Ground-state bootstrap of two coupled Kerr oscillators with two-photon driving

Bosonic modes a and b have, with no cut-off on the number of quanta,
  H = a†²a² − 2a†a − 2(a†² + a²) + b†²b² − b†b − 0.5(b†² + b²) + 0.25a†b†ab.
Bound its lowest eigenvalue E₀ on both sides.

Bounds, including derived ones, are rounded outwards (lower ones down, upper ones up). Widths and growth factors come from the printed numbers, and keep two significant digits.

Means are taken in a ground state, averaged over b → −b, a → −a and complex conjugation, so they are real. The equations of motion are
  [a, H] = 2a†a² + 0.25b†ab − 4a† − 2a
  [b, H] = 0.25a†ab + 2b†b² − b† − b
Stationarity, ⟨[O, H]⟩ = 0, gives
  O = a²: 4⟨a†a³⟩ + 0.5⟨b†a²b⟩ − 2⟨a²⟩ − 8⟨a†a⟩ − 4 = 0
  O = b²: 0.5⟨a†ab²⟩ + 4⟨b†b³⟩ − 2⟨b†b⟩ − 1 = 0
No operator lowers the ground energy, so ⟨O†[H, O]⟩ ≥ 0:
  O = a: −2⟨a†²a²⟩ − 0.25⟨a†b†ab⟩ + 4⟨a²⟩ + 2⟨a†a⟩ ≥ 0
  O = a†: 2⟨a†²a²⟩ + 0.25⟨a†b†ab⟩ − 4⟨a²⟩ + 2⟨a†a⟩ + 0.25⟨b†b⟩ − 2 ≥ 0
  O = b: −0.25⟨a†b†ab⟩ − 2⟨b†²b²⟩ + ⟨b²⟩ + ⟨b†b⟩ ≥ 0
  O = b†: 0.25⟨a†b†ab⟩ + 2⟨b†²b²⟩ + 0.25⟨a†a⟩ − ⟨b²⟩ + 3⟨b†b⟩ − 1 ≥ 0
  O = a†a: 8⟨a²⟩ ≥ 0
  O = a†b: 1.75⟨a†²b†a²b⟩ − 1.75⟨a†b†²ab²⟩ − 4⟨b†a²b⟩ + ⟨a†ab²⟩ + 2.5⟨a†b†ab⟩ − 1.75⟨b†²b²⟩ + ⟨b²⟩ − ⟨b†b⟩ ≥ 0

For a short certificate, H equals −9.86 + v†Gv, where the positive pivots of G's Gaussian elimination show that it is a sum of squares:
  v = (b², a², b†b, a†a, a†², 1), G = [0.836, 0, 0, 0, 0, −0.5; 0, 0.5782, 0.042, 0.127, 0, −2.05; 0, 0.042, 0.164, 0.125, −0.042, −0.582; 0, 0.127, 0.125, 0.375, −0.127, −1.2811; 0, 0, −0.042, −0.127, 0.0468, 0.304; −0.5, −2.05, −0.582, −1.2811, 0.304, 9.7664], pivots ≈ 0.84, 0.58, 0.16, 0.26, 3.3×10⁻⁴, 0.011
So E₀ ≥ −9.86.

By themselves, squares O†O with O above degree 2 add nothing, since their leading terms can't cancel. They count in the rows that impose both ⟨O†O⟩ ≥ 0 and ⟨O†[H, O]⟩ ≥ 0. The table has the least and greatest ⟨H⟩ that the constraints allow, for all O up to a degree, from exactly checked semidefinite duals. The width between them is relative to 0.245, the best upper bound's gain over the best coherent state, whose energy is about −9.397.

constraints | free moments | lower | upper | width | seconds
squares only | 15 | −9.804 | none | — | 0.03
both, degree 2 | 21 | −9.804 | −4.008 | 24 | 0.09
both, degree 3 | 44 | −9.778 | −9.172 | 2.5 | 0.3
both, degree 4 | 78 | −9.6420702 | −9.532 | 0.45 | 2
both, degree 5 | 125 | −9.642060576 | −9.6385 | 0.015 | 10

A trial state with 30 oscillator states a mode gives E₀ ≤ −9.642060575. With constraints left out at degree 4, each bound's distance from the opposite end of the best interval, [−9.642060576, −9.642060575], grows by the factor in brackets:

restriction | lower | upper
O above degree 2 only annihilates | −9.779 (×14000) | −9.234 (×3.7)
O above degree 2 has at most one creation operator | −9.6456 (×370) | −9.470 (×1.6)
no O above degree 2 mixes modes | −9.6484 (×660) | −9.380 (×2.4)
⟨O†[H, O]⟩ ≥ 0 only to degree 3, stationarity kept | −9.6420704 (×1.0) | −9.532 (×1.0)
⟨O†O⟩ only to degree 3 | −9.684 (×4400) | −9.474 (×1.5)

With ⟨H⟩ at most the trial state's energy, the constraints bound other means, beside uncertified values.

mean of | certified at degree 4 | an optimum with squares only
a†a | [2.94318, 2.94327] | 3.02
b†b | [1.09924, 1.09929] | 1.11
a†²a² | [8.12469, 8.12501] | 7.99
a†² + a² | [5.66968, 5.66978] | 5.62
a†b†ab | [3.21937, 3.21959] | 3.33

The best coherent state, rounded to a = 1.7 and b = 0.8, gives E₀ ≤ −9.395. The ratio ⟨a†²a²⟩/⟨a†a⟩² is in [0.9378, 0.9380], so the number distribution is narrower than Poisson's. The covariance of a†a and b†b is negative, in [−0.01614, −0.01567].